The best shape of cluster for the spinless t–V model on the pyrochlore lattice at n = 1/2

Spinless fermions move on an infinite three-dimensional lattice with sites A, B, C and D in each cell. Each cell's bonds, with the far end's cell offset in brackets, are A–B, A–C, A–D, B–C, B–D, C–D, B–A(1,0,0), C–A(0,1,0), D–A(0,0,1), B–D(1,0,−1), B–C(1,−1,0), C–D(0,1,−1). Each site has six bonds.

  H = Σ_bonds [−t T_ij + V q_i q_j],

with T_ij = c†_i c_j + h.c. and q_i = n_i − ½. Here t = 1 and V = 6. There are n = 1/2 fermions per site, or 2 per cell, and e is the ground-state energy per site.

Which of these clusters of six sites gives the highest lower bound on e? Sites are named by position, so B100 is site B of cell (1,0,0).
  (a) A001 B001 B010 D010 C100 D100
  (b) A001 B001 C001 B010 D010 C100
  (c) A001 B001 C001 B010 D010 D100
  (d) A011 B011 A101 C101 A110 D110
  (e) A001 B001 C001 B010 D010 A011
  (f) A001 B001 C001 A010 B010 D010
  (g) A000 B000 C000 D000 A001 B001
  (h) A000 B000 C000 D000 A001 A010
  (i) A001 B001 C001 D001 D010 A011

Bounds are rounded outwards (lower ones down, upper ones up), and a tiny safety margin can shift even round values. Gaps come from the printed numbers.

Averaging a ground state over the lattice's symmetries keeps its energy and gives equivalent terms equal means. All sites are equivalent. So if a cluster operator h has the same total coefficient, for each type of term, as one cell of H − μ Σ q_i, then 4e = ⟨h⟩, which is at least the lowest level λ of h over all sectors of particle number. Each bound has its own best μ, and a cluster's means refer to a mixture of the lowest states of h with the right density. A cell has twelve bonds, so with the sites numbered as listed, equal weights are:
cluster | bonds | shape | weight of a bond | of a site
(a) | 12 26 34 35 56 | path | 12/5 | 2/3
(b) | 12 13 23 35 45 46 | triangle, three dangling sites | 2 | 2/3
(c) | 12 13 23 26 35 45 | triangle, three dangling sites | 2 | 2/3
(d) | 12 24 26 34 46 56 | triangle, three dangling sites | 2 | 2/3
(e) | 12 13 23 35 36 45 56 | two triangles, one dangling site | 12/7 | 2/3
(f) | 12 13 23 36 45 46 56 | two triangles | 12/7 | 2/3
(g) | 12 13 14 23 24 34 45 56 | four triangles, two dangling sites | 3/2 | 2/3
(h) | 12 13 14 23 24 34 36 45 | four triangles, two dangling sites | 3/2 | 2/3
(i) | 12 13 14 23 24 34 35 36 56 | five triangles | 4/3 | 2/3

Upper bounds come from trial states. Uncorrelated sites, filled at random, have energy 0. A Hartree–Fock state in a doubled cell (densities that differ by up to 0.83 on equivalent sites) gives e ≤ −1.7971. Separate rods holding 37/48 of the bonds, in matrix-product states of bond dimension 50, give e ≤ −1.6484. A gap is the distance from a lower bound to −1.7971, relative to the energy 1.7971 gained over the uncorrelated sites.

Each bound is at its best μ. N lists the particle numbers in one optimal mixture, with uncertified probabilities.
cluster | equal weights | optimized weights | gap | N | seconds
(a) | −5.2931 | −5.0954 | 184% | 3 | 0.1
(b) | −4.1828 | −3.0001 | 67% | 2 (0.136), 3 (0.725), 4 (0.128), 5 (0.007), others (0.004) | 0.1
(c) | −4.1645 | −2.9982 | 67% | 2 (0.09), 3 (0.82), 4 (0.09) | 0.2
(d) | −4.3074 | −2.9938 | 67% | 3 | 0.1
(e) | −3.4439 | −2.8321 | 58% | 2 (0.20), 3 (0.60), 4 (0.20) | 0.1
(f) | −3.3739 | −2.9411 | 64% | 3 | 0.1
(g) | −3.1693 | −2.4036 | 34% | 2 (0.163), 3 (0.674), 4 (0.163) | 0.1
(h) | −3.1666 | −2.4015 | 34% | 3 | 0.1
(i) | −2.5967 | −2.3424 | 30% | 2 (0.176), 3 (0.656), 4 (0.160), 5 (0.008) | <0.1

Cluster (i) is best either way. Here a cluster with more bonds always gives the better optimized bound. Reweighting helps (d) most, by 1.3136.

The weights of (a), at μ = 0, round to
  h = −2.55(T_12 + T_34)/2 − 5.71(T_26 + T_35)/2 − 3.74 T_56 + 7.75(q_1 q_2 + q_3 q_4)/2 + 38(q_2 q_6 + q_3 q_5)/2 + 26.25 q_5 q_6.
With 0, 1, 2, … fermions the lowest levels are about 18.00, −8.89, −18.96, −20.381, −18.96, −8.89, 18.00. The proved minimum gives e ≥ −20.3815/4 ≥ −5.0954.

The weights of (h), at μ = 1.65, round to
  h = −1.57 T_12 − 6.24(T_13 + T_14 + T_23 + T_24)/4 − 1.59 T_34 − 2.6(T_36 + T_45)/2 + 5.68 q_1 q_2 + 48.99(q_1 q_3 + q_1 q_4 + q_2 q_3 + q_2 q_4)/4 + 18.84 q_3 q_4 − 1.51(q_3 q_6 + q_4 q_5)/2 − 3.35(q_1 + q_2)/2 − 3.36(q_3 + q_4)/2 + 0.11(q_5 + q_6)/2.
The levels are about 21.30, −4.61, −9.55, −9.608, −9.569, −6.58, 14.70. The proved minimum gives e ≥ −9.6080/4 = −2.4020. A separate certificate, not shown, has less rounded coefficients, and its own minimum over all particle numbers gives −2.4015.

For (i), at μ = 1.23, h is the sum over rows of the coefficient times the average of the operators.
operators | equal share | mean at equal shares (uncertified) | optimized coefficient, rounded
T_ij, total −12:
  T_12, T_14, T_24 | 1/3 | 0.20 | −3.56
  T_13, T_23, T_34 | 1/3 | 0.45 | −5.12
  T_35, T_36 | 2/9 | 0.28 | −3.49
  T_56 | 1/9 | 0.95 | 0.17
q_i q_j, total 72:
  q_1 q_2, q_1 q_4, q_2 q_4 | 1/3 | −0.08 | 18.45
  q_1 q_3, q_2 q_3, q_3 q_4 | 1/3 | −0.07 | 44.01
  q_3 q_5, q_3 q_6 | 2/9 | −0.01 | 6.78
  q_5 q_6 | 1/9 | −0.22 | 2.76
q_i, total −4.92:
  q_1, q_2, q_4 | 1/2 | 0.10 | −3.17
  q_3 | 1/6 | −0.24 | −1.35
  q_5, q_6 | 1/3 | −0.03 | −0.4
The levels are about 20.46, −7.33, −9.373, −9.376, −9.370, −9.372, 15.54. The proved minimum gives e ≥ −9.3765/4 ≥ −2.3442. A separate certificate with less rounded coefficients gives −2.3424. Equal weights let ⟨T_56⟩ exceed ⟨T_12⟩ by 0.75, and the optimum brings both to about 0.33.

The gap 0.5453 of (i) splits among the terms of H by the difference of their uncertified means:
term | coefficient per site | mean in the bound | in the best trial state | part of the gap
T_ij | −3 | 0.3294 | 0.1801 | 0.448
q_i q_j | 18 | −0.0752 | −0.0698 | 0.097

Two shapes can share H, each adding its own λ. Pairing (i) with (a), (b), (c), (d), (e), (f), (g) or (h) gains nothing at this precision.

Result: −2.3424 ≤ e ≤ −1.7971, a gap of 30%. The lower bound comes from the separate certificate for cluster (i).

With V tripled, the optimized bounds become (a) −13.6840, (b) −6.0001, (c) −5.9971, (d) −5.9886, (e) −5.7858, (f) −5.9356, (g) −5.2233, (h) −5.2202 and (i) −5.0616, so the lead is unchanged.